A four-state model of the spatial extent of aniline, bounded by hand

Aniline, C₆H₇N, is the planar ring C(NH₂)–CH–CH–CH–CH–CH, numbered 1 to 6 in that order, with N7 on C1. The ring atoms lie on a circle in the yz plane, with z pointing from its centre to C1 and numbers increasing from +z towards +y, and outside bonds are radial (120° angles within substituents). Its bonds, and their symmetric copies, are C1–C2 = 1.41, C2–C3 = 1.39, C3–C4 = 1.40, C1–N7 = 1.38, N–H = 1.01 and C–H = 1.09 Å. Take the Coulomb Hamiltonian Ĥ of 8 π electrons (42 more are frozen) in 7 orbitals: π₁² π₂² π₃² π₄² of Hartree–Fock (RHF) in cc-pVDZ, and the 3 virtual π combinations closest to the STO-3G space. A is the spatial extent, Σr² over the 8 active electrons, about the centre of nuclear charge (in a₀²).

Keep only the RHF determinant Φ and the normalized parts π₃² → π₅² of ĤΦ, π₃ → π₅ of AΦ and π₃ π₄ → π₅ π₆ of ĤΦ. In that order, rounding defines a finite model. With rows separated by semicolons, the energy above Φ's, in 0.01 Eh, is
H = [0, 8, 0, 9; 8, 68, 1, 1; 0, 1, 41, 2; 9, 1, 2, 75],
and A = 111.358 + 0.1B, with
B = [0, 0, 32, 0; 0, −19, 32, 0; 32, 32, −9, 8; 0, 0, 8, −42].
Enclose ⟨B⟩ in the lowest eigenvector ψ of H, whose eigenvalue is E₀. Bounds are rounded outwards.

The bounds on s² and 2sΔ, and the second proof's energy U, are rounded up before they are used. Widths and the percentage come from the printed numbers.

Without its first row and column, H has Gershgorin discs that start at 68 − 1 − 1 = 66, 41 − 1 − 2 = 38 and 75 − 1 − 2 = 72. By interlacing, its second eigenvalue is at least β = 38. The discs of B give −81 ≤ B ≤ 63. A trial vector with mean energy U and variance σ² is within an angle of ψ whose sine s obeys s² ≤ σ²/(σ² + (β − U)²). If B has mean b and variance Δ² in it, splitting ψ along and across it gives b − 2sΔ − s²(b + 81) ≤ ⟨B⟩ ≤ b + 2sΔ + s²(63 − b).

Φ itself has U = b = 0, σ² = 8² + 9² = 145 and Δ² = 32² = 1024. So s² ≤ 145/(145 + 38²) ≈ 0.0913, 2sΔ ≤ 19.4, and ⟨B⟩ lies in [−27, 26].

First-order perturbation theory gives (1, −8/68, 0/41, −9/75), and 20 times that rounds to v = (20, −2, 0, −2). Then v·v = 408, Hv = (−34, 22, −6, 28) and Bv = (0, 38, 560, 84), so U = −780/408 ≈ −1.91176, σ² = 2460/408 − U² ≈ 2.3746, b = −244/408 ≈ −0.598 and Δ² = 322100/408 − b² ≈ 789.1. So s² ≤ 2.3746/(2.3746 + 39.912²) ≈ 0.00149, 2sΔ ≤ 2.17, and ⟨B⟩ lies in [−2.9, 1.7].

Correcting each entry but the first by its residual over H_ii − U gives (20, −2 − 18.2/69.9, 6/42.9, −2 − 24.2/76.9), and 5 times that rounds to v = (100, −11, 1, −12). Then v·v = 10266, Hv = (−196, 41, 6, −9) and Bv = (32, 241, 2743, 512), so U = −19937/10266 ≈ −1.942042, σ² = 40214/10266 − U² ≈ 0.14568, b = −2852/10266 ≈ −0.278 and Δ² = 7845298/10266 − b² ≈ 764.1. So s² ≤ 0.14568/(0.14568 + 39.942²) ≈ 9.14×10⁻⁵, 2sΔ ≤ 0.529, and ⟨B⟩ lies in [−0.9, 0.3].

A second proof needs no gap. If H + λB − L is positive, its mean in ψ gives λ⟨B⟩ ≥ L − E₀ ≥ L − U, with U = −1.942 from the last v. Each L is just under the lowest eigenvalue of H + λB, found numerically, at the best of 12 round λ of each sign. For λ = 0.01 and L = −1.9494 that matrix is [1.9494, 8, 0.32, 9; 8, 69.7594, 1.32, 1; 0.32, 1.32, 42.8594, 2.08; 9, 1, 2.08, 76.5294]. Eliminating from the last row up, exactly but shown rounded, leaves [0.89098, 7.8824, 0.07539; 7.8824, 69.74633, 1.29282; 0.07539, 1.29282, 42.80287], then [0.89085, 7.88012; 7.88012, 69.70728], and finally 0.89085 − 7.88012²/69.70728 ≈ 4×10⁻⁵. All pivots are positive, so ⟨B⟩ ≥ (−1.9494 + 1.942)/0.01 = −0.74.

For λ = −0.01 and L = −1.9423 that matrix is [1.9423, 8, −0.32, 9; 8, 70.1323, 0.68, 1; −0.32, 0.68, 43.0323, 1.92; 9, 1, 1.92, 77.3623]. Eliminating from the last row up, exactly but shown rounded, leaves [0.89528, 7.88366, −0.54336; 7.88366, 70.11937, 0.65518; −0.54336, 0.65518, 42.98465], then [0.88841, 7.89195; 7.89195, 70.10939], and finally 0.88841 − 7.89195²/70.10939 ≈ 4×10⁻⁵. All pivots are positive, so ⟨B⟩ ≤ (−1.9423 + 1.942)/(−0.01) = 0.03.

The second proof's interval is 1.6 times narrower than the first proof's best. Together they put ⟨B⟩ in [−0.74, 0.03], and this model's ⟨A⟩ in [111.284, 111.361] a₀². Diagonalization (uncertified) gives E₀ = −1.9441, a second eigenvalue of 40.9 against β = 38, and ⟨B⟩ = −0.355, of whose size the width is 217%. With all ¹A₁ states of these orbitals, ⟨A⟩ would be 111.13; the bounds cover neither the truncation nor the rounding.